Freezing one spin at a time: a lower bound for a 10-site piece of the triangular lattice in the Hubbard model

The sites, with one orbital each, lie on a triangular grid:

       1
 2   3   4
   5   6   7   8
     9      10

The 16 nearest-neighbour bonds are 2–3–4, 5–6–7–8, 1–3, 1–4, 2–5, 3–5, 3–6, 4–6, 4–7, 5–9, 6–9, 7–10 and 8–10. The Hamiltonian is H = −t Σ hᵢⱼ + U Σ nᵢ↑nᵢ↓, where hᵢⱼ = Σσ (c†ᵢσ cⱼσ + h.c.) hops along a bond. Here t = −1 and U = 6, so energies are in units of |t|.

We bound E₀, the lowest energy of this finite lattice model with 10 electrons, from below using only 10×10 matrices.

Bounds are rounded outwards (lower ones down, upper ones up), unless marked “about”. Gaps and percentages come from the printed numbers.

The one-electron levels are −2.090, −1.686, −1.531, −1.129, −1, −0.295, 0.686, 1.263, 2.083 and 3.699, so 10 free electrons close a shell below a gap of 0.705. Minimizing the one-body part and the interaction separately gives about −14.87. From above, the best determinant found, which breaks spin symmetry with |n↑ − n↓| up to 0.94, gives −3.623 and a Lanczos vector of spin 0 over 63,504 determinants gives E₀ ≤ −4.975, a correlation energy of 1.352.

Every multiplet has a state with five electrons of each spin. Write H = H↑ + H↓, where H↑ has the up spins' one-body terms and half of the interaction. The down electrons don't move in H↑ (a Falicov–Kimball model), so its minimum is found by freezing them on five sites, raising those by 3, and filling the lowest five levels. H↓ has the same minimum. There are 252 patterns, in 182 symmetry classes, and all were bounded in interval arithmetic in <0.01 s. These are the lowest eight and the highest two. A bond is cut if just one of its ends holds a frozen electron.

frozen on | equivalent patterns | bonds cut | moving electrons there | energy ≥
{1, 2, 6, 8, 9} | 2 | 11 | 0.76 | −3.3526
{1, 2, 7, 8, 9} | 2 | 10 | 0.80 | −3.2924
{1, 2, 4, 8, 9} | 2 | 10 | 0.79 | −3.2720
{1, 2, 6, 7, 9} | 1 | 11 | 0.76 | −3.2136
{1, 3, 7, 8, 9} | 2 | 11 | 0.72 | −3.1499
{1, 2, 6, 7, 8} | 2 | 11 | 0.72 | −3.1483
{2, 3, 7, 8, 9} | 2 | 11 | 0.71 | −3.1438
{1, 2, 6, 8, 10} | 1 | 11 | 0.64 | −3.1289
{1, 3, 4, 5, 6} | 1 | 6 | 1.29 | −1.9163
{2, 3, 4, 5, 6} | 1 | 6 | 1.11 | −1.8997

With {1, 2, 6, 8, 9} frozen, the filled levels are −1.783, −1.181, −0.377, −0.334 and 0.323, and the next is 2.352. No pattern cuts more than its 11 bonds. Before rounding, the filled levels add up to the table's first energy, so E₀ ≥ 2×(−3.3526) = −6.7052. That closes 83% of the distance from −14.87 to the upper bound and leaves 128% of the correlation energy.

Nothing yet makes the frozen and the moving electrons share one density, as the two spins do at Sᶻ = 0 in any multiplet. Adding Σ wᵢ(nᵢ↑ − nᵢ↓) to H↑ and subtracting it from H↓ leaves H unchanged, and keeps the halves mirror images. A moving electron now pays wᵢ and a frozen one −wᵢ. The table gives mean densities per spin and site for the pattern above, each rounded on its own, and tuned values of w, with w₁ = 0.

equivalent sites | frozen | moving | trial state | w
1 | 1 | 0.12 | 0.49 | 0
2 | 1 | 0.14 | 0.49 | 0
3 | 0 | 0.82 | 0.51 | 0.13
4 | 0 | 0.83 | 0.50 | 0.14
5 | 0 | 0.86 | 0.50 | 0.14
6 | 1 | 0.25 | 0.51 | 0.12
7 | 0 | 0.83 | 0.49 | 0.11
8, 10 | 1/2 | 0.54 | 0.51 | 0.07
9 | 1 | 0.07 | 0.49 | 0

lowest patterns now | bonds cut | filled levels' sum ≥ | Σw over the pattern | energy ≥
{1, 3, 7, 8, 9} | 11 | −2.6955 | 0.31 | −3.0055
{1, 2, 6, 8, 9} | 11 | −2.8138 | 0.19 | −3.0038
{3, 4, 5, 8, 10} | 11 | −2.4531 | 0.55 | −3.0031
{2, 3, 7, 8, 9} | 11 | −2.6920 | 0.31 | −3.0020
{3, 4, 8, 9, 10} | 11 | −2.5888 | 0.41 | −2.9988
{3, 5, 6, 8, 10} | 10 | −2.4687 | 0.53 | −2.9987

So E₀ ≥ 2×(−3.0055) = −6.0110, and the gap shrinks by 40%, to 77% of the correlation energy. For other U and electron numbers N the same steps give:

U | N | a lowest pattern at w = 0 | bonds cut | E₀ ≥ | with tuned w | E₀ ≤ (determinant)
−4 | 10 | {3, 4, 5, 7, 8} | 11 | −28.544 | −28.042 | −26.335
0.5 | 10 | {1, 2, 6, 7, 9} | 11 | −13.844 | −13.630 | −13.573
2 | 10 | {1, 2, 6, 8, 9} | 11 | −11.175 | −10.557 | −9.727
4 | 10 | {1, 2, 6, 8, 9} | 11 | −8.544 | −7.753 | −5.491
8 | 10 | {1, 2, 6, 8, 9} | 11 | −5.415 | −4.849 | −2.731
16 | 10 | {1, 2, 6, 8, 9} | 11 | −2.893 | −2.649 | −1.373
6 | 4 | {5, 8} | 6 | −7.393 | −6.925 | −6.435
6 | 6 | {2, 8, 10} | 4 | −9.990 | −8.977 | −7.784
6 | 8 | {1, 8, 9, 10} | 6 | −10.522 | −9.251 | −6.679
6 | 12 | {3, 4, 5, 7, 8, 9} | 11 | 1.672 | 1.857 | 4.343
6 | 14 | {1, 3, 4, 5, 6, 7, 9} | 4 | 12.074 | 12.598 | 14.705
6 | 16 | {2, 3, 4, 5, 6, 7, 8, 10} | 4 | 24.875 | 25.783 | 26.953